A strict-correlation bound on the ground state of three electrons hopping on 8 sites of a triangular lattice

A finite lattice model has three spin-½ electrons, at most two per site. Along two unit vectors at 60°, the sites are A (2,0), B (1,1), C (2,1), D (1,2), E (2,2), F (0,3), G (1,3), H (2,3):

   A
  B C
   D E
  F G H

The softened Coulomb pair energy 500/√(r² + 9) is rounded to w = 158, 144, 139, 125, 118 at squared distances r² = 1, 3, 4, 7, 9. A pair on one site has w = 167. A trap 16r² around D gives the rounded site energies v = A 48, B 16, C 16, D 0, E 16, F 16, G 16, H 48. With n_i counting the particles on site i, the Hamiltonian is Ĥ = T + Σ v_i n_i + W, where W is the total repulsion and T hops with amplitude −t = −8 along the bonds AB, AC, BC, BD, CD, CE, DE, DF, DG, EG, EH, FG, GH. E₀ is its lowest eigenvalue.

Bounds are rounded outwards (lower ones down, upper ones up). Gaps come from the printed numbers.

The pair energies are
    A   B   C   D   E   F   G   H
A 167 158 158 144 139 125 125 118
B     167 158 158 144 144 139 125
C         167 158 158 139 144 139
D             167 158 158 158 144
E                 167 144 158 158
F                     167 158 139
G                         167 158
H                             167

Upper bounds. Without hopping, the best configuration (list of occupied sites) is BEF, with repulsion 144 + 144 + 144 = 432 and site energy 48, so E₀ ≤ 480. A trial vector from diagonalizing 224 states of least |S_z| gives E₀ ≤ 426.29, with ⟨n⟩ = A 0.21, B 0.51, C 0.39, D 0.54, E 0.30, F 0.41, G 0.56, H 0.10 (rounding makes them total 3.02). Gaps are relative to the 53.71 that hopping gains.

Lower bounds. For any potential u, Ĥ = (T + Σ (v_i + u_i) n_i) + (W − Σ u_i n_i). The first part describes free fermions, and is at least the sum of its lowest filled levels, which are rounded down here. The second is classical, and is at least its minimum over the 112 configurations.
1. Take u = 0. The filled levels sum to −2·17.37 + 5.90 = −28.84. The classical minimum is 382, at AFH. So E₀ ≥ 353.16 (gap 136%).
2. Take u = −v, which leaves bare hopping. The filled levels sum to −2·28.56 − 14.73 = −71.85. The classical minimum is 432 + 48 = 480, at BEF. So E₀ ≥ 408.15 (gap 34%).
3. Take the mean field of the trial occupations, Σ_{j≠i} w_ij ⟨n_j⟩ + 83.5⟨n_i⟩, rounded and shifted: u = (0, 3, 19, 21, 26, 7, 1, 10). The filled levels sum to −2·2.91 + 11.52 = 5.70. The classical minimum is 382 − 17 = 365, at AFH. So E₀ ≥ 370.70 (gap 104%).
4. Maximize over u, which is Kohn–Sham theory with the strictly correlated functional, and round: u = (0, 24, 33, 43, 29, 22, 27, 3). The filled levels sum to 2·15.37 + 29.45 = 60.19. The classical minimum is 427 − 70 = 357, at ADG (tied with 9 others). So E₀ ≥ 417.19 (gap 17%).

Before u is rounded, mixtures of the free ground states and of the classical minima share one density, A 0.22, B 0.56, C 0.35, D 0.55, E 0.32, F 0.37, G 0.52, H 0.11 (uncertified). The determinant of the filled levels is itself a trial state, with energy at most 428.6. The gap of 9.10 has two sources: the trial vector lies 1.70 above step 4's sum of levels and 7.40 above its classical minimum. Eight of the vector's likeliest configurations are
configuration | repulsion W | Σu | W − Σu above its minimum | probability
BDG | 158 + 139 + 158 = 455 | 94 | 4 | 0.076
CDG | 158 + 144 + 158 = 460 | 103 | 0 | 0.051
BEG | 144 + 139 + 158 = 441 | 80 | 4 | 0.044
BEF | 144 + 144 + 144 = 432 | 75 | 0 | 0.042
CDF | 158 + 139 + 158 = 455 | 98 | 0 | 0.041
BDF | 158 + 144 + 158 = 460 | 89 | 14 | 0.037
ADG | 144 + 125 + 158 = 427 | 70 | 0 | 0.037
BFG | 144 + 139 + 158 = 441 | 73 | 11 | 0.035

Changing the hopping, with u optimized anew and each gap relative to that hopping's gain:
t | E₀ ≥, with u = 0 | E₀ ≥, best u | E₀ ≤ | gap
3 | 388.2 | 460.48 | 467.32 | 54%
8 | 353.1 | 417.19 | 426.29 | 17%
10 | 337.0 | 399.64 | 409.09 | 13%
30 | 164.3 | 221.71 | 232.34 | 4.3%
100 | −460.8 | −405.66 | −394.76 | 1.2%
300 | −2255.5 | −2201.13 | −2190.11 | 0.41%